Josephson array at offset charge 1/2 on the plaquette square lattice: moment bootstrap

On the infinite plaquette square lattice (disjoint 2×2 plaquettes, joined by link bonds), each site has a phase θ and an integer charge n = −i∂/∂θ. A site has 2 plaquette bonds and 2 link bonds. With ν = n − 1/2 and θ_ij = θ_i − θ_j,
H = ½ Σ ν_i² + (1/6) Σ_⟨ij⟩ ν_i ν_j − (1/8) Σ_plaquette cos θ_ij − (1/16) Σ_link cos θ_ij.
Bound the ground-state energy per site, e.

Bounds and proved ranges are rounded outwards (lower ends down, upper ends up). Gaps come from the rounded bounds.

A first lower bound is an uncertainty relation. Let C + iS = (1/8) Σ_plaquette exp i(θ − θ_j) + (1/16) Σ_link exp i(θ − θ_j) around a site, so that C² + S² ≤ 9/64. For A = ν − i(5/3)S, A†A ≥ 0 reads ν² ≥ (5/3)C − (25/9)S². Using 2ν_i ν_j ≥ −ν_i² − ν_j², a site's energy is at least (1/6)ν² − ½C ≥ (25/54)C² − (2/9)C − 25/384, so e ≥ −0.092. Using instead ν² ≥ 1/4 and C ≤ 3/8 gives −7/48.

Trial states give the upper bounds 0.0417 from a mean-field product with ⟨n⟩ = 0.00 to 1.00 and |⟨exp iθ⟩| = 0.00; 0.0302 from a product of clusters of 4 sites.

The bootstrap works with the moments of a large periodic lattice's ground state, which stays a ground state when averaged over the space group, complex conjugation, the global phase and (θ, ν) → (−θ, −ν). Let 1 be a neighbour of site 0 across a plaquette bond and 2 be a neighbour across a link bond, and average over the choices. Products are Weyl-ordered. Then
e = ½⟨ν²⟩ + (1/6)⟨ν₀ν₁⟩ + (1/6)⟨ν₀ν₂⟩ − (1/8)⟨cos(θ₀ − θ₁)⟩ − (1/16)⟨cos(θ₀ − θ₂)⟩.
Minimizing this under constraints that the ground state obeys gives a lower bound. For any operators O, the matrix ⟨O†O′⟩ is positive (positivity), and ⟨[H, O]⟩ = 0 (stationarity). As no O can lower the energy, the matrix G(O, O′) = ½⟨O†[H, O′] + O′†[H, O]⟩ is positive too (stability). For example,
G(ν, ν) = (1/8)⟨cos(θ₀ − θ₁)⟩ + (1/16)⟨cos(θ₀ − θ₂)⟩
G(exp(iθ), exp(iθ)) = 1/2

The first rung is positivity for the operators 1, ν₀, and ν_j and exp ±iθ_0j for the 4 neighbours j of site 0. Later rungs add stationarity and stability, which grow with the moments in use, and these groups of operators (not counting any that the first rung has):
phases (25 operators): exp iθ within three steps
far (32 operators): ν and exp iθ_ij on bonds with an end within one step
two-step (28 operators): exp iθ_ik for two-step paths ijk that contain site 0
doubles (44 operators): exp 2iθ_ij on bonds at site 0, and exp ±i(θ_ji + θ_jk) for paths ijk that contain site 0
kicks (26 operators): exp iθ_i times 1, ν_i, ν_j or exp iθ_ij on the same bonds
currents (16 operators): ν_i exp ±iθ_ij there
integers: ⟨O†N(N − 1)O′⟩ is positive for phase factors O, as N = n₀ or n₀ + n_j is a whole number
Each dual certificate is checked in interval arithmetic. Its residual is controlled by a priori bounds from ⟨ν²⟩ ≤ 2.4, which holds because e is at most the energy of n = 0.

Each row keeps the earlier constraints. Where there was a choice, the first column shows the gap that each candidate would leave, and the best was taken. Gaps to 0.0302 are relative to the best trial state's gain over the state n = 0, which is 5/24 − 0.0302 ≈ 0.1781.
gap if added | added | moments | largest matrix | e ≥ | gap | seconds (other candidates excluded)
– | first rung | 19 | 14 | −0.0436 | 41% | 0.02
phases 41%, far 39%, two-step 35%, doubles 33%, kicks 30%, currents 30%, integers 29%, stationarity 41%, stability 41% | integers | 106 | 14 | −0.0212 | 29% | 0.02
phases 29%, far 25%, two-step 25%, doubles 20%, kicks 20%, currents 22%, stationarity 29%, stability 29% | kicks | 134 | 26 | −0.0051 | 20% | 0.04
phases 18%, far 17%, two-step 18%, doubles 20%, currents 20%, stationarity 20%, stability 20% | far | 200 | 46 | −0.0005 | 17% | 0.09
phases 16%, two-step 16%, doubles 17%, currents 15%, stationarity 17%, stability 17% | currents | 224 | 62 | 0.0028 | 15% | 0.1
phases 14%, two-step 14%, doubles 14%, stationarity 14%, stability 15% | two-step | 574 | 90 | 0.0059 | 14% | 0.5
phases 13%, doubles 12%, stationarity 13%, stability 14% | doubles | 1031 | 134 | 0.0094 | 12% | 2
phases 12%, stationarity 11%, stability 12% | stationarity | 1031 | 134 | 0.0098 | 11% | 1
phases 11%, stability 11% | phases | 1061 | 134 | 0.0099 | 11% | 2
– | stability | 2816 | 134 | 0.0100 | 11% | 19
The last rung has 155 stationarity equations. Its gap is 25% without integers, 14% without currents, 14% without far, 12% without doubles, 12% without two-step, 12% without stationarity and still 11% without any one of phases, kicks or stability.

Some optimal moments of the first and last rungs follow. They are uncertified, and quantities at an optimum use their unrounded values. Extremizing a moment on the last rung, with the energy held below the best trial state's, proves a range for it. A dash marks a first-rung moment that isn't in e, or a range that wasn't calculated.
moment | first rung | last rung | proved range
⟨ν²⟩ | 0.08 | 0.26 | 0.24 to 0.39
⟨cos(θ₀ − θ₁)⟩ | 0.41 | 0.38 | 0.06 to 0.51
⟨cos(θ₀ − θ₂)⟩ | 0.39 | 0.31 | 0.002 to 0.49
⟨ν₀ν₁⟩ | −0.024 | −0.165 | –
⟨cos(2θ₀ − 2θ₁)⟩ | – | 0.004 | –
In all, 0.0100 ≤ e ≤ 0.0302.

With integers, kicks, far, currents and two-step added, at other Josephson couplings:
factor | e ≥ | trial state's e | ⟨ν²⟩
1/4 | 0.0398 | 0.0410 | 0.2499 to 0.2568
1/2 | 0.0329 | 0.0389 | 0.249 to 0.287
2 | −0.075 | −0.031 | 0.24 to 0.65
4 | −0.290 | −0.240 | 0.27 to 0.90